Two atoms in a one-dimensional trap with a point barrier

Atoms A and B of masses 1 and 3 move on a continuous line, each in a harmonic trap with ħ = ω = 1, at whose centre sits a fixed point barrier C. Pairs repel by gδ(x − x′), with g(AB) = 5, g(AC) = 1 and g(BC) = 1. E is the lowest level of even parity.

Bounds are rounded outwards (lower ones down, upper ones up). Gaps come from the printed numbers.

In mass-scaled coordinates this is a plane oscillator, where a pair of reduced mass μ makes a δ line of strength γ = g√μ: 5√(3/4) = 4.3301 for AB, 1√1 = 1.0000 for AC and 1√3 = 1.7321 for BC. Each ordering fills a wedge of angle φ, with cos²φ = (3/4) × 1/1² = 3/4 (30.00°) for BAC, cos²φ = (3/4) × 3/3² = 1/4 (60.00°) for ABC and φ = 90° for ACB. Free levels are 1, 3, 3, 3, 5, 5, 5, 5, …, and hard cores on all three pairs give 1 + 180°/90.00° in ACB, so 1 ≤ E ≤ 3.

In the free state with (0, 0) quanta along and across AB, √π V = 4.3301 + 1.0000 + 1.7321 ≈ 7.062, so first order estimates 1 + 7.062/√π = 4.984, beyond even the hard-core value.

Weinstein weakens each line by letting it act on only n Hermite modes. With G their free resolvent, each negative eigenvalue of 1/γ + G(ε) is a level lifted above ε. Take ε = 2.18 and the mode exp(−x²/2), which leaves 1.68 for the motion across. On one line G = Γ(−0.59)/2Γ(−0.09) = 0.1555. Between lines √π G = Σⱼ C(2j, j) 4⁻ʲ cos²ʲφ/(2j + 1 − ε):
AB and AC: −1/1.18 + (3/8)/0.82 + (27/128)/2.82 + (135/1024)/4.82 + 0.0865/6.82 + …, so the whole series gives G = −0.1462
AB and BC: −1/1.18 + (1/8)/0.82 + (3/128)/2.82 + (5/1024)/4.82 + 0.00107/6.82 + …, so G = −0.3868
AC and BC: −1/1.18, so G = −0.4781.
On AB, AC and BC, 1/γ + G = [[0.2309 + 0.1555, −0.1462, −0.3868], [−0.1462, 1.0000 + 0.1555, −0.4781], [−0.3868, −0.4781, 0.5774 + 0.1555]], with eigenvalues −0.0031, 0.803 and 1.48. Of one free level under 2.18, none can stay, so E ≥ 2.18. At 2.23, [[0.430, −0.109, −0.362], [−0.109, 1.200, −0.459], [−0.362, −0.459, 0.777]] lifts zero of one, too few.

Rayleigh–Ritz with polynomials in each wedge's polar coordinates gives upper bounds. Gaps are relative to the shift from 1, about 1.39.
n | trial functions | lower | upper | gap | time
1 | 7 | 2.18 | 2.44 | 19% | 0.11 s
2 | 19 | 2.366 | 2.391 | 1.8% | 0.13 s
4 | 61 | 2.3837 | 2.3880 | 0.31% | 0.18 s
8 | 127 | 2.3868 | 2.3880 | 0.086% | 0.29 s
16 | 271 | 2.38760 | 2.38794 | 0.024% | 0.63 s
32 | 433 | 2.38783 | 2.38794 | 0.0079% | 1.8 s
So 2.38783 ≤ E ≤ 2.38794. Eight modes give 1.936 without AB (whose trial ⟨V⟩ is 0.089), 2.163 without AC (whose trial ⟨V⟩ is 0.135) and 1.918 without BC (whose trial ⟨V⟩ is 0.210).

The same methods enclose the other low levels of this symmetry.
level | free | bounds (lower at n = 8) | all cores hard
second | 3 | [3.465631, 3.465706] | 1 + 180°/60.00° ≈ 4.000 in ABC
third | 3 | [4.11877, 4.11902] | 3 + 180°/90.00° ≈ 5.000 in ACB
fourth | 3 | [4.2917, 4.2947] | 1 + 360°/90.00° ≈ 5.000 in ACB
fifth | 5 | [5.402445, 5.402540] | 3 + 180°/60.00° ≈ 6.000 in ABC
sixth | 5 | [5.46118, 5.46132] | 1 + 180°/30.00° ≈ 7.000 in BAC

Scaling all couplings:
g(AB), g(AC), g(BC) | lower at n = 16 | upper
0.5, 0.1, 0.1 | 1.342995 | 1.343008
2.5, 0.5, 0.5 | 2.05151 | 2.05174
10, 2, 2 | 2.64047 | 2.64080
50, 10, 10 | 2.91522 | 2.91542